Moment hierarchy for the spin-1/2 Heisenberg model on the pendant-spin martini lattice, J = (1, 1, 1, 1)

Spins 1/2 sit on the infinite martini lattice with one extra site hanging from every site. Its 2D cell has eight sites (A1 to A3, B, C1 to C3, D), and B(0,−1) is B shifted by (0,−1) cells. Each cell's ten bonds form four symmetry classes:
class 1, J₁ = 1: A1–A2, A1–A3, A2–A3 (making triangles)
class 2, J₂ = 1: A1–B(0,−1), A2–B(−1,0), A3–B (making three-arm stars)
class 3, J₃ = 1: A1–C1, A2–C2, A3–C3 (to the pendant sites, making dimers)
class 4, J₄ = 1: B–D (to the pendant sites, making dimers)
H = Σ J Sᵢ·Sⱼ counts each bond once, with ħ = 1. Bound the ground-state energy per site, e.

Bounds and proved ranges are rounded outwards (lower ends down, upper ends up). Gaps and percentages come from the printed numbers.

Let c₁, c₂, c₃, c₄ be the means of ⟨S·S⟩ over each class. Then e = 0.375 c₁ + 0.375 c₂ + 0.375 c₃ + 0.125 c₄. Squares give a first bound. Their four-spin terms cancel by S×S = iS, and an unbonded pair is given its extreme S·S.
Let S be A1's spin, and L₁ the sum over A2, A3, L₂ the spin of B(0,−1) and L₃ the spin of C1. For U = −1.8 S − 0.2 L₁ − 0.2 L₂ − 0.5 L₃ + iS×(0.4 L₁ + 0.4 L₂ + L₃) and V = 0.9 + S·(0.4 L₁ + 0.4 L₂ + L₃),
  0 ≤ U†·U + V² = 3.24 + 2.56 S·L₁ + 2.56 S·L₂ + 5.2 S·L₃ + 0.16 L₁² + 0.32 L₁·L₂ + 0.8 L₁·L₃ + 0.16 L₂² + 0.8 L₂·L₃ + L₃².
On average S·L₁ = 2c₁, S·L₂ = c₂, S·L₃ = c₃, L₁² = 1.5 + 2c₁, L₁·L₂ ≤ 0.5, L₁·L₃ ≤ 0.5, L₂² = 0.75, L₂·L₃ ≤ 0.25 and L₃² = 0.75, so 5.44 c₁ + 2.56 c₂ + 5.2 c₃ ≥ −5.11.
Let S be B's spin, and L₂ the sum over A1(0,1), A2(1,0), A3 and L₄ the spin of D. For U = −1.9 S − 0.2 L₂ − 0.5 L₄ + iS×(0.5 L₂ + L₄) and V = 1 + S·(0.5 L₂ + L₄),
  0 ≤ U†·U + V² = 3.7075 + 3.21 S·L₂ + 5.7 S·L₄ + 0.2275 L₂² + 0.95 L₂·L₄ + L₄².
On average S·L₂ = 3c₂, S·L₄ = c₄, L₂² ≤ 3.75, L₂·L₄ ≤ 0.75 and L₄² = 0.75, so 9.63 c₂ + 5.7 c₄ ≥ −6.023125.
Multiplying by 0.06893 and 0.02062 and adding gives e ≥ −0.47643 + R, with the remainder R = 0.00003 c₁ − 0.00004 c₂ + 0.01657 c₃ + 0.00747 c₄ (rounded away from zero). Since c₁ ≥ −3/4, c₂ ≤ 1/4, c₃ ≥ −3/4 and c₄ ≥ −3/4, R ≥ −0.01807. So e ≥ −0.4945.

Any state bounds e from above. These repeat a unit along the given cell vectors, perhaps with commuting or disjoint gates on top, so that interval arithmetic can evaluate them on the infinite lattice.
optimized unit | repeated by | e ≤
24 unentangled spins | (1,1) (1,−2) | −0.2656
24 spins with 30 commuting gates exp(−iθSᶻSᶻ), one a bond, in local axes | (1,1) (1,−2) | −0.4001
one 16-site cluster | (1,0) (1,−2) | −0.4261
one 16-site cluster joined by two 4-site gates | (1,0) (1,−2) | −0.4408

The matrix ⟨P†Q⟩ over any list of operators is positive semidefinite in every state. A ground state averaged over symmetries keeps its energy, so entries can be equated under translations and 6 point operations, and many vanish or coincide by spin symmetries and time reversal. Optimizing over the remaining entries, or moments, is a semidefinite program, whose dual certificate is verified in interval arithmetic. Lists are centred on A1, B, C1 and D, with 1 included, and reach is the sum of an operator's sites' distances from the centre, in bonds. For example, with A1, A2, B(0,−1) as sites 0 to 2, the matrix's real part, summed over components, includes
P \ Q | S₀ | S₁ | S₂ | iS₀×S₁ | iS₀×S₂
S₀ | 3/4 | c₁ | c₂ | −c₁ | −c₂
S₁ | c₁ | 3/4 | ⟨S₁·S₂⟩ | c₁ | 0
S₂ | c₂ | ⟨S₁·S₂⟩ | 3/4 | 0 | c₂
iS₀×S₁ | −c₁ | c₁ | 0 | 3/8 − (1/2)c₁ | (1/2)⟨S₁·S₂⟩
iS₀×S₂ | −c₂ | 0 | c₂ | (1/2)⟨S₁·S₂⟩ | 3/8 − (1/2)c₂

rung | operators added (how many at each centre) | moments | e ≥ | relative gap to −0.4408 | uncertified c₁, c₂, c₃, c₄ | seconds
1 | Sᵢ to reach 1 (5+5+2+2) | 9 | −0.7969 | 81% | −0.38, −0.75, −0.75, −0.75 | <0.1
2 | Sᵢ to reach 4 (44+44+24+26) | 120 | −0.7969 | 81% | −0.38, −0.75, −0.75, −0.75 | <0.1
3 | Sᵢ·Sⱼ on bonds to reach 8 (52+49+26+28) | 278 | −0.5726 | 30% | −0.25, −0.46, −0.62, −0.58 | 0.2
4 | Sᵢ×Sⱼ on bonds to reach 6 (26+28+12+16) | 427 | −0.4524 | 2.6% | −0.17, −0.25, −0.60, −0.56 | 0.4
5 | rank-2 SᵢSⱼ on bonds to reach 6 (26+28+12+16) | 427 | −0.4524 | 2.6% | −0.17, −0.25, −0.60, −0.56 | 0.5
6 | products of spins two steps apart to reach 3 (48+45+9+9) | 940 | −0.4511 | 2.3% | −0.16, −0.24, −0.61, −0.56 | 1
7 | three-spin products to reach 3 (52+60+12+12) | 1358 | −0.4476 | 1.5% | −0.15, −0.23, −0.62, −0.58 | 2
8 | Sᵢ to reach 5 (67+71+44+44); Sᵢ·Sⱼ on bonds to reach 10 (77+85+52+49); Sᵢ×Sⱼ on bonds to reach 10 (77+85+52+49); rank-2 SᵢSⱼ on bonds to reach 10 (77+85+52+49); products of spins two steps apart to reach 5 (99+135+48+45); three-spin products to reach 5 (88+96+24+24) | 4444 | −0.4462 | 1.2% | −0.14, −0.22, −0.63, −0.58 | 33
Rank 2 is the symmetric traceless part of the tensor product, and pairs two steps apart get all three products. Three-spin products live on connected triples, as Sᵢ(Sⱼ·Sₖ) and Sᵢ·(Sⱼ×Sₖ). The levels of a two-arm star require c₂ + c₃ ≥ −1, but rungs 1, 2 and 3 have −1.50, −1.50 and −1.08. Rung 4 has −0.85.

Starting from rung 7's −0.4476, each group of operators is either dropped or extended by one shell, and the extensions' gains were used to choose rung 8:
operators | e ≥ if dropped | next reach (how many) | moments | e ≥ if extended
Sᵢ | −0.4494 | 5 (67+71+44+44) | 1727 | −0.4475
Sᵢ·Sⱼ on bonds | −0.4477 | 9 (76+79+46+46) | 1541 | −0.4476
Sᵢ×Sⱼ on bonds | −0.4501 | 7 (46+46+24+28) | 1679 | −0.4469
rank-2 SᵢSⱼ on bonds | −0.4476 | 7 (46+46+24+28) | 1679 | −0.4476
products of spins two steps apart | −0.4480 | 4 (99+99+36+45) | 1956 | −0.4473
three-spin products | −0.4511 | 4 (68+60+12+12) | 1514 | −0.4474
Dropping three-spin products costs most, 0.0035 or 51% of that rung's gap. Of the extensions that were run, that of Sᵢ×Sⱼ on bonds gains most, 0.0007 or 10% of that rung's gap. Adding Sᵢ·Sⱼ on bonds gained 0.2243 at first, but only 0.0001 of that is lost by dropping them now.

Rung 8 raises the −0.4945 worked out above to −0.4462, with a separate certificate that isn't printed. So −0.4462 ≤ e ≤ −0.4408, which is 0.1752 to 0.1806 below the unentangled state's −0.2656. Diagonalizing 16 sites with periods (1,0) (1,−2) gives an uncertified −0.4397, which the upper bound rules out for the infinite lattice. Minimizing and maximizing a mean under rung 7 and e ≤ −0.4408 bounds it too.
symmetry-averaged mean | rung 8, uncertified | best trial state | proved range
c₁ | −0.144 | −0.135 | −0.197 to −0.084
c₂ | −0.222 | −0.180 | −0.311 to −0.137
c₃ | −0.629 | −0.651 | not run
c₄ | −0.585 | −0.628 | −0.686 to −0.431
S·S on A1–D(0,−1) (2 steps) | 0.169 | not run | 0.110 to 0.215
S·S on A1–C2 (2 steps) | 0.112 | not run | 0.066 to 0.134
S·S on A1–C3(0,−1) (3 steps) | −0.080 | not run | −0.199 to 0.018
S·S on A1–D (3 steps) | −0.051 | not run | not run
S·S on A1–C2(1,0) (4 steps) | 0.026 | not run | not run

At other values of the spin S, rung 7 and a state with commuting gates, its repeating unit and angles chosen afresh for each row, give these bounds, beside the rung's uncertified means, all divided by S²:
S | e/S² ≥ | e/S² ≤ | relative gap | c₁ | c₂ | c₃ | c₄ | S·S on A1–D(0,−1)
1 | −1.3926 | −1.2901 | 7.9% | −0.59 | −1.05 | −1.59 | −1.46 | 0.87
3/2 | −1.2736 | −1.2088 | 5.4% | −0.56 | −1.04 | −1.36 | −1.27 | 0.92
2 | −1.2172 | −1.1704 | 4.0% | −0.55 | −1.04 | −1.26 | −1.20 | 0.94
5/2 | −1.1845 | −1.1479 | 3.2% | −0.54 | −1.03 | −1.20 | −1.15 | 0.95
3 | −1.1631 | −1.1332 | 2.6% | −0.53 | −1.03 | −1.17 | −1.12 | 0.96